Seven pairs in 14 random-matrix levels, with a repulsion that is offset near the Fermi level

A grain has 14 twofold levels at ε₁, …, ε₁₄ = 0, 1.1, 2.2, 3.2, 4.8, 5.3, 6.2, 7.3, 8.5, 9.1, 10.1, 11.2, 12.9, 13. With b_i† creating a pair in level i and n_i = b_i†b_i = 0 or 1, H = Σ 2ε_i n_i − Σ G_ij b_i†b_j, where G_ij = 0 if both i and j lie in 6…9, and −1 otherwise. Bound the lowest energy E of 14 electrons that are all paired (3,432 states).

Bounds are rounded outwards (lower ones down, upper ones up). Gaps come from the printed numbers.

The best single filling of seven levels gives E ≤ 45.6 + 5 = 50.6. Second-order perturbation theory lowers that by 1²/4 + 1²/6.4 + 1²/6.8 + 1²/7.2 + … (45 terms) ≈ 3.538, to 47.062, which the bounds below show to be under E. ⟨H⟩ is linear in the positive matrix P_ij = ⟨b_i†b_j⟩ of trace 7, and a single pair's energies are ≥ 0.36, 2.60, 4.80, 6.75, …, so E ≥ 7·0.36 = 2.52. Yang's cap of 7·8/14 = 4 on P's eigenvalues gives E ≥ 4·0.36 + 3·2.60 ≥ 9.24.

Projected BCS gives E ≤ 48.911 and diagonalization gives E ≤ 48.208, a gain of 2.392 on the single filling, and gaps are shares of that. Minimizing ⟨H⟩ under more and more conditions that every state obeys (⪰ 0 marks a Gram matrix) gives lower bounds:
(1) P ⪰ 0, ⟨n_i⟩ ≤ 1 and Σ⟨n_i⟩ = 7 (105 moments, 30 ms): E ≥ 39.583, gap 361%. This optimum has |P(6,7)| = 1.00, above √((1 − ⟨n₆⟩)(1 − ⟨n₇⟩)) = √((1 − 1.00)(1 − 1.00)), which (2) forbids.
(2) Holes, ⟨b_i b_j†⟩ ⪰ 0 (105 moments, 40 ms): E ≥ 48.046, gap 6.8%.
(3) Positive density matrices for all 91 sets of two levels (196 moments, 0.3 s): E ≥ 48.046, no gain to these digits.
(4) ⟨n_i n_j⟩ ⪰ 0 and Σ_j ⟨n_i n_j⟩ = 7⟨n_i⟩ (196 moments, 0.3 s): E ≥ 48.046, no gain to these digits. This optimum violates (5), with the eigenvalue −0.035 at k = 7.
(5) The 28 matrices ⟨m b_i†b_j + (1 − m) b_j b_i†⟩ ⪰ 0, with m = n_k or 1 − n_k and i, j ≠ k (196 moments, 0.4 s): E ≥ 48.064, gap 6.0%.
(6) Both halves of (5) separately, with Σ_(k≠i,j) ⟨n_k b_i†b_j⟩ = 6 P_ij for i ≠ j (1,288 moments, 2 s): E ≥ 48.129, gap 3.3%.
At (5), dropping (2) gives 47.865, (3) gives 48.046 and (4) gives 48.064.

Some of the moments at some of these optima (uncertified), beside the trial states':
optimum | (1) | (2) | (4) | (6) | projected BCS | diagonalization
⟨n₁⟩ | 1.00 | 0.99 | 0.99 | 0.99 | 0.99 | 0.99
⟨n₄⟩ | 1.00 | 0.97 | 0.97 | 0.98 | 0.99 | 0.98
⟨n₅⟩ | 0.47 | 0.93 | 0.93 | 0.94 | 0.98 | 0.95
⟨n₆⟩ | 1.00 | 0.92 | 0.92 | 0.93 | 0.99 | 0.94
⟨n₇⟩ | 1.00 | 0.81 | 0.81 | 0.87 | 0.99 | 0.88
⟨n₈⟩ | 0.36 | 0.21 | 0.20 | 0.17 | 0.01 | 0.15
⟨n₉⟩ | 0.17 | 0.10 | 0.10 | 0.07 | 0.01 | 0.06
⟨n₁₀⟩ | 0.00 | 0.04 | 0.04 | 0.03 | 0.01 | 0.03
⟨n₁₁⟩ | 0.00 | 0.03 | 0.03 | 0.02 | 0.01 | 0.02
⟨n₁₄⟩ | 0.00 | 0.01 | 0.01 | 0.01 | 0.01 | 0.01
P(7,1) | −0.66 | −0.02 | −0.02 | −0.01 | 0.01 | −0.01
P(7,6) | 1.00 | 0.12 | 0.12 | 0.09 | 0.01 | 0.07
P(7,8) | 0.60 | 0.33 | 0.33 | 0.25 | −0.04 | 0.23
P(7,9) | 0.41 | 0.21 | 0.21 | 0.15 | −0.04 | 0.13
P(7,14) | 0.00 | −0.06 | −0.06 | −0.05 | −0.03 | −0.05
P's top eigenvalue | 4.42 | 1.43 | 1.42 | 1.31 | 1.12 | 1.25

In all, E is 48.129 to 48.208, with the lower bound from step (6), whose own certificate isn't printed. Other sectors are bounded by separate runs of step (6) and of the trial states. A single electron added to level 8 blocks it and brings ε = 7.3, for an energy of 56.071 to 56.094, while 7 pairs have 48.129 to 48.208 and 8 have 62.856 to 62.909. The first minus the mean of the other two, an odd–even difference, is 0.512 to 0.602, so an unpaired electron in this level costs energy.